First stop band for sound in a laminate of three layers

Longitudinal waves cross an infinite laminate of period 1, obeying −(p u′)′ = λ w u with λ = (2πν)². Its layers have thicknesses d = 0.4, 0.3 and 0.3, moduli p = 4, 5 and 10, and densities w = 1.5, 5 and 1. Bound the frequencies ν₁ and ν₂ at the edges of the first gap.

Bounds are rounded outwards (lower ones down, upper ones up). Percentages come from the printed numbers, and those after “at least” are rounded down.

The edges are the two lowest antiperiodic eigenvalues λⱼ = 1/xⱼ, and by Hadamard's theorem the period's transfer matrix has (2 + tr T)/4 = Π(1 − λxⱼ). A layer with r = d/p, m = wd and φ² = λrm multiplies (u, pu′) by [[cos φ, r sin φ/φ], [−λm sin φ/φ, cos φ]]. The running product T is a power series with exact rational coefficients, shown here cut short and rounded:

through layer | r | m | T₁₁ | T₁₂ | T₂₁ | T₂₂
1 | 0.1 | 0.6 | 1 − 0.03λ + 0.00015λ² | 0.1 − 0.001λ | −0.6λ + 0.006λ² | 1 − 0.03λ + 0.00015λ²
2 | 0.06 | 1.5 | 1 − 0.111λ + 0.0027375λ² | 0.16 − 0.0082λ | −2.1λ + 0.1005λ² | 1 − 0.225λ + 0.0055875λ²
3 | 0.03 | 0.3 | 1 − 0.1785λ + 0.0063499λ² | 0.19 − 0.015715λ | −2.4λ + 0.1437λ² | 1 − 0.2775λ + 0.0091354λ²

The full, unrounded product has
(2 + tr T)/4 ≈ 1 − 0.114 λ + 0.003871313 λ² − 5.264711×10⁻⁵ λ³ + 3.841874×10⁻⁷ λ⁴ − 1.745971×10⁻⁹ λ⁵ + …

The xⱼ are the Green's operator's eigenvalues, all positive, and Newton's identities give its traces sₙ = Σ xⱼⁿ:
s₁ = Σr Σm/4 = 0.19×2.4/4 = 0.114
s₂ ≈ 0.114 s₁ − 0.003871313 × 2 ≈ 0.005253374
s₃ ≈ 0.114 s₂ − 0.003871313 s₁ + 5.264711×10⁻⁵ × 3 ≈ 0.0003154963
s₄ ≈ 0.114 s₃ − 0.003871313 s₂ + 5.264711×10⁻⁵ s₁ − 3.841874×10⁻⁷ × 4 ≈ 2.009414×10⁻⁵
s₅ ≈ 0.114 s₄ − 0.003871313 s₃ + 5.264711×10⁻⁵ s₂ − 3.841874×10⁻⁷ s₁ + 1.745971×10⁻⁹ × 5 ≈ 1.310854×10⁻⁶

Since x₁ ≤ s₁, ν₁ ≥ 0.471 (Lyapunov, Krein). The ratio sₙ/sₙ₋₁ bounds x₁ from below, being a weighted mean of the xⱼ. Likewise the roots of (s₃ − xs₂)(s₅ − xs₄) = (s₄ − xs₃)² are Ritz values, and bound x₁ and x₂ from below. From these s₂ to s₅, x² − 0.0907651x + 0.00162599 ≈ 0, so x₁ ≥ 0.066205 and x₂ ≥ 0.0245. Each leaves less of s₅ for the other: x₁⁵ + x₂⁵ ≤ s₅, with x₂ ≤ x₁, gives x₁ ≤ 0.066516 and x₂ ≤ 0.0330. The exact traces confirm all four. Without rounding, in terms of ν = 1/(2π√x), and ending at other traces, against a true gap of about 0.33206 (uncertified, from the roots of 2 + tr T):

last trace | ν₁ | ν₂ | share of the gap proved
1 | ≥ 0.471 | ≥ 0.666 | none
2 | [0.591, 0.742] | ≥ 0.703 | none
3 | [0.609, 0.650] | ≥ 0.740 | 27.1%
4 | [0.615, 0.627] | [0.788, 1.507] | 48.5%
5 | [0.6171, 0.6186] | [0.876, 1.016] | 77.5%
6 | [0.61748, 0.61760] | [0.931, 0.960] | 94.4%
7 | [0.6175135, 0.6175216] | [0.9462, 0.9513] | 99.0%
8 | [0.6175159, 0.6175165] | [0.94899, 0.94986] | 99.8%
9 | [0.6175160, 0.6175162] | [0.94947, 0.94963] | 99.97%

Nine traces take 9 ms and forbid 0.6175162 < ν < 0.94947, a band 42% as wide as its central frequency. By their upper bounds, the two edges supply at least 58% and 24% of s₁, and 92% and 7.0% of s₃. The travel time is Σ√(rm) ≈ 0.245 + 0.300 + 0.0949, so Bragg's condition gives ν ≈ 0.781, inside the gap.